# A lower bound that keeps the on-site repulsion, by freezing one spin at a time: 4 electrons in 3 orbitals of Fe(CO)₃

Fe(CO)₃, trigonal planar at the metal. Bond lengths in Å: Fe–C6 1.84; C6–O7 1.15. We keep 4 electrons in 3 atom-centred combinations of RHF/6-31G orbitals, and freeze the other 64. They are 1 = d(Fe), 2 = p(C6), 3 = p(O7). Only the Coulomb integrals (pp|qq) are kept, and the mean field of the others is included in h.

H = Σ h_pq E_pq + ½ Σ (pq|rs) (E_pq E_rs − δ_qr E_ps), where E_pq = a†_p↑ a_q↑ + a†_p↓ a_q↓. It is defined by these rounded integrals, in units of 10 millihartree, with h_pq = h_qp and (pq|rs) = (qp|rs) = (rs|pq). Any others are zero.
h11 = −133, h22 = −137, h33 = −168, h12 = −10, h13 = 3, h23 = −19
(11|11) = 68, (11|22) = 29, (11|33) = 18, (22|22) = 59, (22|33) = 36, (33|33) = 82

Proved bounds are rounded outwards, gaps and percentages come from the printed bounds, and a number after “at most” is rounded up. Means, estimates and other approximate numbers below are rounded one at a time, so a list of them can miss its exact total in the last digit, and one that shows as zero may just be small.

The aim is to bound the lowest energy E of 4 electrons from below, by an argument whose matrices have only one row for each orbital. Write n1 = E_11, T12 = E_12 + E_21 and so on, and |A|² = A†A.

## A trial state

For an upper bound use a Gutzwiller state ψ. Start from the determinant with these molecular orbitals, given as unnormalized combinations of orbitals 1 to 3:
two electrons in each of (−2, 7, 20) and (4, 1, 0)
Expand it in occupations of the original orbitals, and multiply each term by g_p for every doubly occupied p, with g = (0.4, 0.9, 0.6).
Summing exactly over its 9 determinants gives, for the occupations and the main hops,
⟨n1⟩ ≈ 1.63, ⟨n2⟩ ≈ 0.76, ⟨n3⟩ ≈ 1.61, ⟨T12⟩ ≈ 1.30, ⟨T23⟩ ≈ 1.36
The one-electron part of H has the mean −632.38 and the repulsion 214.13, both rounded up, so E ≤ −418.25.

## Dropping the fluctuations

Measure the charges from round values near their means, δn = n − (1.6, 0.8, 1.6), and let W = ½ Σ (pp|qq) δn_p δn_q, summed over all p and q. Then
H − W = −340.16 − 6.2 n1 − 15.3 n2 − 20.2 n3 − 10 T12 + 3 T13 − 19 T23
Call the matrix of this one-electron operator F. Its eigenvalues, rounded down and checked exactly, are −37.56, −12.11 and 7.96. The Coulomb matrix (pp|qq) is positive definite, so dropping W and filling the lowest levels gives Onsager's bound, E ≥ −340.16 − 2·37.56 − 2·12.11 = −439.5.

That is about 21.25 below the upper bound, and ⟨W⟩ in ψ accounts for 17.13 of it, because hopping keeps the charges fluctuating:
⟨δn1²⟩ ≈ 0.25, ⟨δn2²⟩ ≈ 0.40, ⟨δn3²⟩ ≈ 0.27

## How much on-site repulsion can be kept

The next argument can handle on-site terms ½ u_p δn_p², so take as much of them out of W as leaves the rest a sum of squares. Then Σ u_p c_p² can't exceed Σ (pp|qq) c_p c_q for any charges c that add up to zero. The tightest limits from moving one charge between two orbitals, along with the tightest for each orbital, are
u1 + u2 ≤ 69, u2 + u3 ≤ 69
W is smallest on a pattern of charges near c = (−1, 2, −1), which gives the limit u1 + 4 u2 + u3 ≤ 162.
Each unit of u_p gains about ½ ⟨δn_p²⟩, and the estimates here use unrounded values. Equal values can go up to about 27.0, for an estimated gain of 12.4. By this estimate, it is better to spend where the fluctuation is largest for its coefficient in these limits. Within the limits from every possible c, we maximize a weighted sum of the √(u_p + ū), where ū is the limit for equal values. We try weighting by the fluctuations, and then by how fast each u_p raises the next argument's bound, and keep the u with the higher bound. Tuning numerically gives
u = (56, 11, 56), with an estimated gain of 16.7.
The δn add up to zero, so eliminate δn3 from W′ = W − ½ Σ u_p δn_p² and complete the square in each of the others in turn. The weights are about 1.0 and 0.75, both positive, so W′ ≥ 0, and dropping it leaves a Hubbard model.

## Freezing one spin at a time

Let z_p = n_p − 1 and s_pσ = 2 a†_pσ a_pσ − 1, which is ±1. Then ½ u_p z_p² = Δ_p (1 + s_p↑ s_p↓), with Δ = u/4. Following Langer and Mattis, give half of this interaction to each spin. The up electrons then move in a potential ±Δ_p that the down electrons set:
K↑ = Σ M_pq (a†_p↑ a_q↑ − ½ δ_pq), with M_pq = f_pq + δ_pq Δ_p s_p↓,
and likewise for K↓. Off the diagonal, f = F. On it, f_pp = F_pp − u_p z̄_p − μ − v_p, where z̄ = z − δn is roughly the mean of z, and μ is a chemical potential, which is tuned, and usually puts zero between the filled and empty eigenvalues of f, or near a half-filled one. The terms v_p z_p are held back to cancel ones that the squares will produce, so v is adjusted to match those, both before and after the squares are rounded. Take
Δ = (14, 2.75, 14)
z̄ = (0.6, −0.2, 0.6)
μ = −9
v = (−9.5, 0.7, −9)
Then f has the diagonal (−21.3, −4.8, −35.8). The constant gains tr F + Σ Δ + ½ Σ u z̄² + μ Σ z, and becomes −340.16 − 41.7 + 30.75 + 20.38 − 9 = −339.73. So
H ≥ K↑ + K↓ − 339.73 − 9.5 z1 + 0.7 z2 − 9 z3

For two vectors χ and φ, let C = Σ χ_p a_p↑ and B = Σ (Mφ)_p a_p↑. The s_p↓ commute with every a_q↑, so B†B + BB† is just |Mφ|², and the terms with six fermion operators cancel between these two squares:
|wC + B|² + |wC† − B†|² = w² |χ|² + |Mφ|² + w ([C†, B] + [B†, C])
If the χ and φ run over dual bases, the commutators add up to 4K↑. Since s² = 1, |Mφ|² = φ·Qφ + 2 Σ Δ_p φ_p (fφ)_p s_p↓, where Q = f² + Δ². So, dividing by 4w and adding the two spins,
K↑ + K↓ ≥ −Σ (w |χ|² + φ·Qφ/w)/2 − Σ r_p z_p, with r_p = Δ_p Σ φ_p (fφ)_p/w,
where the unlabelled sums run over the basis, and each member has its own w > 0. Call the first sum the cost. The lower triangle of Q, rounded, is
1: 759
2: 204, 492
3: 19, 741, 1848

## Choosing the basis

The simplest choice makes χ = φ each orbital in turn, with w = √Q_pp. The cost is then about 27.5 + 22.2 + 43.0 = 92.7, which would give about −432.4 if the terms in z still cancelled. That wastes the off-diagonal part of Q. Replacing the basis vector φ⁽ᵏ⁾ by φ⁽ᵏ⁾ − x φ⁽ʲ⁾, and χ⁽ʲ⁾ by χ⁽ʲ⁾ + x χ⁽ᵏ⁾, keeps the bases dual. To second order it is best at x = Q_jk/(w_j (w_j + w_k)), where it gains Q_jk²/(2 w_j w_k (w_j + w_k)). These are the pairs with a Q_jk that is not rounded to zero, or the twelve largest if there are more, worked out from the unrounded Q.

| j, k | x | estimated gain |
| --- | --- | --- |
| 1, 2 | 0.15 | 0.69 |
| 1, 3 | 0.01 | 0.00 |
| 2, 3 | 0.51 | 4.43 |

No basis can bring the cost below the trace of √Q, which is about 85.7. That is reached when Σ w χχᵀ = √Q, so take the χ from completing squares in √Q, which to first order gives the x above. We choose the basis before the last adjustment of v, and so with a Q slightly different from the one shown. The dual vectors φ form a triangular matrix. Round it to one decimal, move entries below its diagonal by 0.1 where that lowers the cost, and drop those that gain almost nothing. The χ are then the exact duals of the φ, and are shown rounded. Each w is near √(φ·Qφ/|χ|²), and each cost (w |χ|² + φ·Qφ/w)/2 is rounded up.

| φ | χ | φ·Qφ | w | cost |
| --- | --- | --- | --- | --- |
| (1, 0, 0) | (1, 0.2, −0.04) | 759 | 27 | 28.12 |
| (−0.2, 1, 0) | (0, 1, 0.8) | 440.4 | 16 | 26.89 |
| (0.2, −0.8, 1) | (0, 0, 1) | 948.6 | 31 | 30.8 |

They give r ≈ (−9.43, 0.74, −9.03). Since |z_p| ≤ 1, what is left of Σ (v_p − r_p) z_p is at least −0.14. Hence
E ≥ −339.73 − 28.12 − 26.89 − 30.8 − 0.14 = −425.68
which closes 65% of the gap between Onsager's bound and the upper bound.

## Where the slack is

The lower bound is at most 7.43 below the upper bound. Evaluating each nonnegative part in ψ shows where that slack lies.

| part | slack |
| --- | --- |
| W′, the repulsion that was dropped | 0.46 |
| the squares of the first row | 3.86 |
| the squares of the second row | 0.30 |
| the squares of the third row | 2.66 |
| rounding, and the leftover terms in z | 0.14 |
| rounding of the total and of the rows above | 0.01 |

## Result

So −425.68 ≤ E ≤ −418.25 is proved for this Hamiltonian. The window is 7.43 wide (about 74 millihartree). Diagonalizing in floating point gives E ≈ −418.35, which isn't part of the proof.